Ranking 4 shapes of H₆⁵⁺

Shape I: Sites 1–6 are fixed at (0,0,0), (0,0,2), (1,1,1), (1,3,3), (2,2,2) and (3,3,3), in units of 2.8/√3.
Shape II: Sites 1–6 are fixed at (0,1,1), (1,0,0), (2,1,1), (2,3,1), (3,0,0) and (3,2,2), in units of 2.8/√3.
Shape III: Sites 1–6 are fixed at (0,1,0), (0,1,2), (1,0,1), (2,1,0), (3,0,1) and (3,2,1), in units of 2.8/√3.
Shape IV: Sites 1–6 are fixed at (0,1,2), (1,0,1), (2,1,0), (3,0,1), (4,1,0) and (5,2,1), in units of 2.8/√3.
Each site holds a proton. An electron in ℝ³ has H = −½Δ − Σ Zᵢ/rᵢ in atomic units, Zᵢ being the 6 charges and rᵢ its distances to them. How do I, II, III and IV rank by the ground energy E, and by E + U with the nuclear repulsion U?

Bounds are rounded outwards (lower ones down, upper ones up). Differences and the percentage come from the printed bounds.

First, each one's point group, its repulsion, and the upper bound from an atomic orbital exp(−Zᵢrᵢ) on the best site:
I (C₂): U = 5/2.8 + 2/√(31.36/3) + 2/√(62.72/3) + 1/√(86.24/3) + 2/5.6 + 2/√(148.96/3) + 1/8.4 is in [3.78824, 3.78825]. Site 3 feels the potential 3/2.8 + 1/4.57 + 1/5.6 ≈ 1.47, and gives E ≤ −1.95.
II (C₁): U = 5/2.8 + 3/√(31.36/3) + 2/√(62.72/3) + 4/√(86.24/3) + 1/5.6 is in [4.07562, 4.07563]. Site 3 feels the potential 3/2.8 + 2/3.23 ≈ 1.69, and gives E ≤ −2.17.
III (C₂): U = 5/2.8 + 4/√(31.36/3) + 2/√(62.72/3) + 4/√(86.24/3) is in [4.20634, 4.20635]. Site 3 feels the potential 3/2.8 + 1/3.23 + 1/4.57 ≈ 1.60, and gives E ≤ −2.08.
IV (C₂): U = 5/2.8 + 2/√(31.36/3) + 2/√(62.72/3) + 3/√(86.24/3) + 2/√(156.8/3) + 1/8.4 is in [3.79693, 3.79694]. Site 3 feels the potential 2/2.8 + 1/3.23 + 1/4.57 + 1/5.36 ≈ 1.43, and gives E ≤ −1.91.

By Lieb's monotonicity theorem, E can't fall if none of the 15 distances shrinks.
E(III) ≤ E(I): sending III's sites 1–6 to I's 1, 2, 3, 5, 4, 6 stretches R₁₄ from 3.23 to 5.6, R₁₅ from 5.36 to 7.05, R₁₆ from 5.36 to 8.4, R₂₆ from 5.36 to 7.05, R₃₅ from 3.23 to 4.57 and R₃₆ from 4.57 to 5.6.

Write E = −k²/2. Relative to −½Δ + k²/2, each k/rᵢ has the eigenvalue 1/n on the nth shell of Sturmians (hydrogen orbitals with exponent k) about its site. Raising these to 1/(N+1) past shell N can only strengthen the attraction, and dropping them only weaken it, so finite matrices enclose E (Birman–Schwinger). The table has these enclosures, and how many of the 6 pairs they order.
N | I | II | III | IV | by E | by E+U | time
2 | [−3.58, −1.12] | [−3.58, −1.20] | [−3.58, −1.25] | [−3.58, −1.16] | 0 | 0 | 90 ms
4 | [−2.29, −1.68] | [−2.36, −1.89] | [−2.39, −1.95] | [−2.31, −1.71] | 0 | 0 | 0.1 s
6 | [−2.12, −1.94] | [−2.249, −2.181] | [−2.283, −2.208] | [−2.15, −1.97] | 4 | 3 | 0.3 s
8 | [−2.081, −2.027] | [−2.234, −2.206] | [−2.268, −2.240] | [−2.116, −2.070] | 5 | 5 | 1.5 s

N = 8 leaves open I/IV in E, and I/IV in E + U. The ground state is invariant under its point group, and the same shells give a floor ρ under the second invariant level. So an invariant Gaussian trial function with variance σ² has Temple's E ≥ ⟨H⟩ − σ²/(ρ − ⟨H⟩).
I: 339 functions (16 s) give E ≤ ⟨H⟩ ≤ −2.063064 and σ² ≤ 4.37×10⁻⁵; with ρ = −1.71, E(I) ≥ −2.063064 − 4.37×10⁻⁵/0.353064 ≥ −2.06319.
IV: 339 functions (20 s) give E ≤ ⟨H⟩ ≤ −2.099864 and σ² ≤ 5.45×10⁻⁵; with ρ = −1.75, E(IV) ≥ −2.099864 − 5.45×10⁻⁵/0.349864 ≥ −2.10002.

With the best bounds above, the differences in E are II − III in [0.006, 0.062], IV − II in [0.105, 0.135] and I − IV in [0.03667, 0.03696]. So III < II < IV < I. The widest enclosure is 16% of the least difference between III and I, 0.17681. The single orbitals wrongly put II below III and I below IV. The differences in E + U are I − IV in [0.02797, 0.02828], II − I in [0.116, 0.145] and III − II in [0.068, 0.125]. So IV < I < II < III. IV beats I although its nuclei repel more.